Weighted clusters for the spin-1 Heisenberg model on the square lattice

Spins 1 sit on the infinite square lattice. Its 2D cell has one site (A), and A(1,0) is A shifted by (1,0) cells. Each cell's two bonds are equivalent, with J = 1: A–A(1,0), A–A(0,1).
H = Σ J Sᵢ·Sⱼ counts each bond once, with ħ = 1. Bound the ground-state energy per site, e.

Bounds are rounded outwards (lower ones down, upper ones up), and a tiny safety margin can shift even round values. Unless stated otherwise, gaps and percentages come from the printed numbers.

Let c be the mean of ⟨S·S⟩ over the bonds. Then e = 2c. Adding angular momenta shows 4c ≥ −5 on a four-arm star (A, A(1,0), A(−1,0), A(0,1), A(0,−1)). Multiplying by 0.5 gives e ≥ −2.5000.

Any state bounds e from above. These repeat a unit along the given cell vectors, perhaps with commuting or disjoint gates on top, so that interval arithmetic can evaluate them on the infinite lattice.
optimized unit | repeated by | e ≤
two unentangled spins | (1,1) (1,−1) | −2 + 10⁻⁶
two spins with 4 commuting gates exp(−iθSᶻSᶻ), one a bond, in local axes | (1,1) (1,−1) | −2.2649
one 10-site cluster | (3,−1) (1,3) | −2.1969
one 10-site and one 8-site cluster joined by six 3-site gates | (3,3) (3,−3) | −2.2804

For Anderson's cluster bound, spread one cell's total coupling, 2 for c, over the matching terms in a cluster, to make an operator W. Averaged over its symmetry copies, ⟨W⟩ = e in the ground state, so e ≥ λ for its lowest eigenvalue λ. The weights can be tuned, and other terms added with weights that cancel over equivalent places, since neither changes that average. These are six of 23 clusters tried with tuned weights, each the best trade-off of bound and simplicity in its size range, except II, picked as a weaker contrast:
I, A with three of its four neighbours: A, A(−1,0), A(0,1), A(0,−1)
II, a square: A, A(1,0), A(1,1), A(0,1)
III, A with its four neighbours: A, A(1,0), A(−1,0), A(0,1), A(0,−1)
IV, a square with two of its eight neighbours: A, A(1,0), A(1,1), A(0,1), A(−1,1), A(0,2)
V, a square with four of its eight neighbours: A, A(1,0), A(1,1), A(0,1), A(−1,0), A(1,2), A(0,−1), A(2,1)
VI, a square with six of its eight neighbours: A, A(1,0), A(1,1), A(0,1), A(−1,0), A(1,2), A(−1,1), A(0,2), A(0,−1), A(2,1)

The table has certified lower bounds on e, with the number of free weights in brackets. The gap is from a row's best bound to the best trial state's energy, relative to that energy's magnitude, 2.2804.
cluster | sites | bonds | equal weights | tuned weights | added pair terms | added four-site terms | gap | seconds
I | 4 | 3 | −2.6667 | −2.6667 (1) | −2.6667 (2) | none free | 17% | <0.1
II | 4 | 4 | −3.0001 | none free | none free | none free | 32% | <0.1
III | 5 | 4 | −2.5001 | none free | none free | none free | 9.6% | <0.1
IV | 6 | 6 | −2.6057 | −2.5001 (2) | −2.5001 (10) | −2.5001 (15) | 9.6% | 0.2
V | 8 | 8 | −2.4747 | −2.4723 (1) | −2.4231 (8) | −2.4231 (13) | 6.3% | 0.9
VI | 10 | 12 | −2.5298 | −2.4525 (5) | −2.4085 (36) | not run | 5.6% | 37
On VI, tuned weights close 31% of the gap from −2.5298 and added pair terms 18%.

Number the sites of VI from 1 to 10. Each row's terms share its weight evenly.
for | terms | equal weight | mean in a ground state of that W | tuned weight
c | 1–2, 2–3 | 1/3 | −1.236 | 0.33
c | 1–4, 3–4 | 1/3 | −1.091 | 0.66
c | 1–5, 3–6 | 1/3 | −1.183 | 0.31
c | 1–9, 3–10 | 1/3 | −1.306 | 0.31
c | 4–7, 4–8 | 1/3 | −1.234 | 0.35
c | 5–7, 6–8 | 1/3 | −1.538 | 0.04
Equal weights let c be −1.538 on 5–7 but −1.091 on the equivalent 1–4. Tuning gives these two terms the weights 0.020 and 0.33, and both means become −1.226 in a mixture of the tuned W's lowest states. For total Sᶻ = 0, 1, 2, 3, 4, W's lowest levels are −2.4524, −2.4524, −2.4524, −2.3751, −2.2609, and no other sector goes below the least of them. With these rounded weights, interval Cholesky factorization proves W ≥ −2.4525, so e ≥ −2.4525.

That optimum still tells apart operators that the lattice makes equivalent. Added terms equalize the sets (a), (b) and (c) in turn, each the best of up to four tried, using twelve of the 31 further free weights.
set | added terms | mean just before its turn | weight
(a) | S·S on 1–3 | 0.893 | 0.5672
(a) | S·S on 1–7, 3–8 | 0.973 | −0.7281
(a) | S·S on 2–4 | 0.972 | 0.0594
(a) | S·S on 2–9, 2–10 | 0.965 | 0.1275
(a) | S·S on 4–5, 4–6 | 0.929 | 0.0334
(a) | S·S on 5–9, 6–10 | 0.996 | 0.1288
(a) | S·S on 7–8 | 0.992 | −0.1882
(b) | S·S on 1–6, 3–5 | −0.959 | 0.2737
(b) | S·S on 1–10, 3–9 | −0.942 | 0.2445
(b) | S·S on 2–7, 2–8 | −0.965 | −0.1888
(b) | S·S on 5–8, 6–7 | −0.986 | −0.147
(b) | S·S on 7–9, 8–10 | −1.003 | −0.1824
(c) | S·S on 1–8, 3–7 | 0.930 | −0.3029
(c) | S·S on 2–5, 2–6 | 0.967 | 0.1496
(c) | S·S on 4–9, 4–10 | 0.932 | 0.1533
The six earlier weights are now 0.6256, 0.5778, 0.4375, 0.4937, −0.0713, −0.0633. With this rounding, W ≥ −2.4088, so e ≥ −2.4088, a gain of 0.0437. With unrounded weights, the three steps bring 69%, 21% and 10% of the gain. The table's −2.4085 comes from a separate certificate, with all 36 free weights tuned to seven decimals.

The best lower bound is the table's entry for VI with added pair terms, whose certificate isn't printed. So −2.4085 ≤ e ≤ −2.2804, which is 0.2804 to 0.4085 below the unentangled state's −2. Quantum Monte Carlo on 900 sites at temperature 1/20 gives an uncertified −2.3274 ± 0.0004, 63% of the way from the lower bound to the upper.